Counting the bound states of the well tanh²(r) sech²(r)

In the continuum in three dimensions, H = −∇² + V(r) (ħ = 1, mass ½), with V(r) = −300 tanh²(r) sech²(r). For E = 0, −20 and −50, limit the number N(ℓ) of levels below E with angular momentum ℓ, and the total Σ(2ℓ + 1)N(ℓ).

Limits and their constants are rounded outwards to the digits shown (lower ones down, upper ones up), before being turned into whole counts. The tables' limits and the percentages come from the printed numbers.

In t = ln r, N(ℓ) counts the levels of −d²/dt² − q below −λ², where λ = ℓ + ½ and q = r²(E − V). At E = 0, q = 300r² sech²(r) tanh²(r), which peaks at r ≈ 1.5. As q ≤ 100.08 ≤ 10.5², only ℓ ≤ 9 can count (Hardy). Each nodal interval needs its own share of ∫q₊^p dt, where q₊ = max(q, 0) (Bargmann for p = 1, otherwise Glaser–Martin–Grosse–Thirring):
∫q₊ dt ≈ 119.31, times 1/2, gives N ≤ 59.66/λ
∫q₊² dt ≈ 8327.9, times 3/16, gives N ≤ 1562/λ³
∫q₊⁴ dt ≈ 5.8561×10⁷, times 945/8192, gives N ≤ 6756000/λ⁷
Solvable wells in t, with y ∝ r^b, give both limits. Pöschl and Teller's c + Ay/(1 + y)² has ⌈(√(A + b²/4) − 2√(λ² − c))/b − ½⌉ levels. A negative count means none. Interval arithmetic proves:
(a) Aimed at ℓ = 0, y = (r/1.4)³ allows q ≥ −9.51 + 400y/(1 + y)², so N ≥ ⌈6.185 − 2√(λ² + 9.51)/3⌉.
(b) Aimed at ℓ = 6, y = (r/1.5)³ allows q ≤ 2.56 + 400y/(1 + y)², so N ≤ ⌈6.186 − 2√(λ² − 2.56)/3⌉ for λ² > 2.56.
(c) Aimed at ℓ = 0, y = (r/1.4)³ allows q ≤ 440y/(1 + y)², so N ≤ ⌈6.510 − 2λ/3⌉.
The table has the three integral limits that depend on λ, which are to be rounded down, and the lettered ones, which are to be rounded up. Then come the range that all the limits prove, and the true N from a validated node count.
ℓ | p=1 | p=2 | p=4 | (a) | (b) | (c) | proved | N
0 | 119.4 | 12500 | 865000000 | 4.10 | none | 6.18 | 5–7 | 5
1 | 39.8 | 463 | 396000 | 3.89 | none | 5.51 | 4–6 | 5
2 | 23.9 | 99.97 | 11100 | 3.53 | 4.91 | 4.85 | 4–5 | 4
3 | 17.1 | 36.5 | 1060 | 3.07 | 4.12 | 4.18 | 4–5 | 4
4 | 13.3 | 17.2 | 181 | 2.54 | 3.39 | 3.51 | 3–4 | 3
5 | 10.9 | 9.39 | 44.4 | 1.98 | 2.68 | 2.85 | 2–3 | 3
6 | 9.18 | 5.69 | 13.8 | 1.38 | 1.99 | 2.18 | 2 | 2
7 | 7.96 | 3.71 | 5.07 | 0.77 | 1.31 | 1.51 | 1–2 | 2
8 | 7.02 | 2.55 | 2.11 | 0.15 | 0.63 | 0.85 | 1 | 1
9 | 6.28 | 1.83 | 0.97 | −0.48 | −0.05 | 0.18 | 0 | 0
The total, 201, is bracketed by 5 + 12 + 20 + 28 + 27 + 22 + 26 + 15 + 17 = 172 and 7 + 18 + 25 + 35 + 36 + 33 + 26 + 30 + 17 = 227. For ℓ ≤ 9, Bargmann alone allows 1152, and all the integrals 830. Numerically, as λ rises from ½, N drops at λ ≈ 2.427, 4.306, 6.040, 7.682 and 9.258. These have Σλ ≈ 29.713 and Σλ³ ≈ 1561.3, which are 50% and 99.96% of their Lieb–Thirring limits, 59.66 and 1562.

At E = −20, q = 300r² sech²(r) tanh²(r) − 20r², which peaks at r ≈ 1.3 and vanishes at 0.275 and 1.99. As q ≤ 63.36 ≤ 8.5², only ℓ ≤ 7 can count. The integrals are about 53.515, 2465.9 and 7109300, so N ≤ 26.76/λ, 462.4/λ³ and 820200/λ⁷.
Morse's c + A(2y − y²) has ⌈(√A − √(λ² − c))/|b| − ½⌉ levels.
(a) Aimed at ℓ = 0, y = (r/1.3)^(3/2) allows q ≥ −34.76 + 93(2y − y²), so N ≥ ⌈5.929 − 2√(λ² + 34.76)/3⌉.
(b) Aimed at ℓ = 0, y = (r/1.2)⁴ allows q ≤ 272y/(1 + y)², so N ≤ ⌈3.654 − λ/2⌉.
ℓ | p=1 | p=2 | p=4 | (a) | (b) | proved | N
0 | 53.6 | 3700 | 105000000 | 1.98 | 3.41 | 2–4 | 3
1 | 17.9 | 138 | 48100 | 1.87 | 2.91 | 2–3 | 3
2 | 10.8 | 29.6 | 1350 | 1.65 | 2.41 | 2–3 | 2
3 | 7.65 | 10.8 | 128 | 1.35 | 1.91 | 2 | 2
4 | 5.95 | 5.08 | 21.95 | 0.98 | 1.41 | 1–2 | 2
5 | 4.87 | 2.78 | 5.39 | 0.55 | 0.91 | 1 | 1
6 | 4.12 | 1.69 | 1.68 | 0.07 | 0.41 | 1 | 1
7 | 3.57 | 1.10 | 0.62 | −0.44 | −0.09 | 0 | 0
The total, 78, is bracketed by 2 + 6 + 10 + 14 + 9 + 11 + 13 = 65 and 4 + 9 + 15 + 14 + 18 + 11 + 13 = 84.

At E = −50, q = 50r²(6 sech²(r) tanh²(r) − 1), which peaks at r ≈ 1.0 and vanishes at 0.497 and 1.41. As q ≤ 23.48 ≤ 5.5², only ℓ ≤ 4 can count. The integrals are about 13.4183, 236.51 and 94797, so N ≤ 6.710/λ, 44.35/λ³ and 10940/λ⁷.
(a) Aimed at ℓ = 0, y = (r/1.1)^(5/2) allows q ≥ −6.92 + 26(2y − y²), so N ≥ ⌈1.539 − 2√(λ² + 6.92)/5⌉.
(b) Aimed at ℓ = 0, y = r⁶ allows q ≤ 0.06 + 104y/(1 + y)², so N ≤ ⌈1.272 − √(λ² − 0.06)/3⌉.
ℓ | p=1 | p=2 | p=4 | (a) | (b) | proved | N
0 | 13.5 | 355 | 1410000 | 0.46 | 1.13 | 1–2 | 1
1 | 4.48 | 13.2 | 641 | 0.32 | 0.78 | 1 | 1
2 | 2.69 | 2.84 | 17.93 | 0.08 | 0.45 | 1 | 1
3 | 1.92 | 1.04 | 1.71 | −0.22 | 0.11 | 0–1 | 0
4 | 1.50 | 0.49 | 0.30 | −0.55 | −0.22 | 0 | 0
The total, 9, is bracketed by 1 + 3 + 5 = 9 and 2 + 3 + 5 + 7 = 17.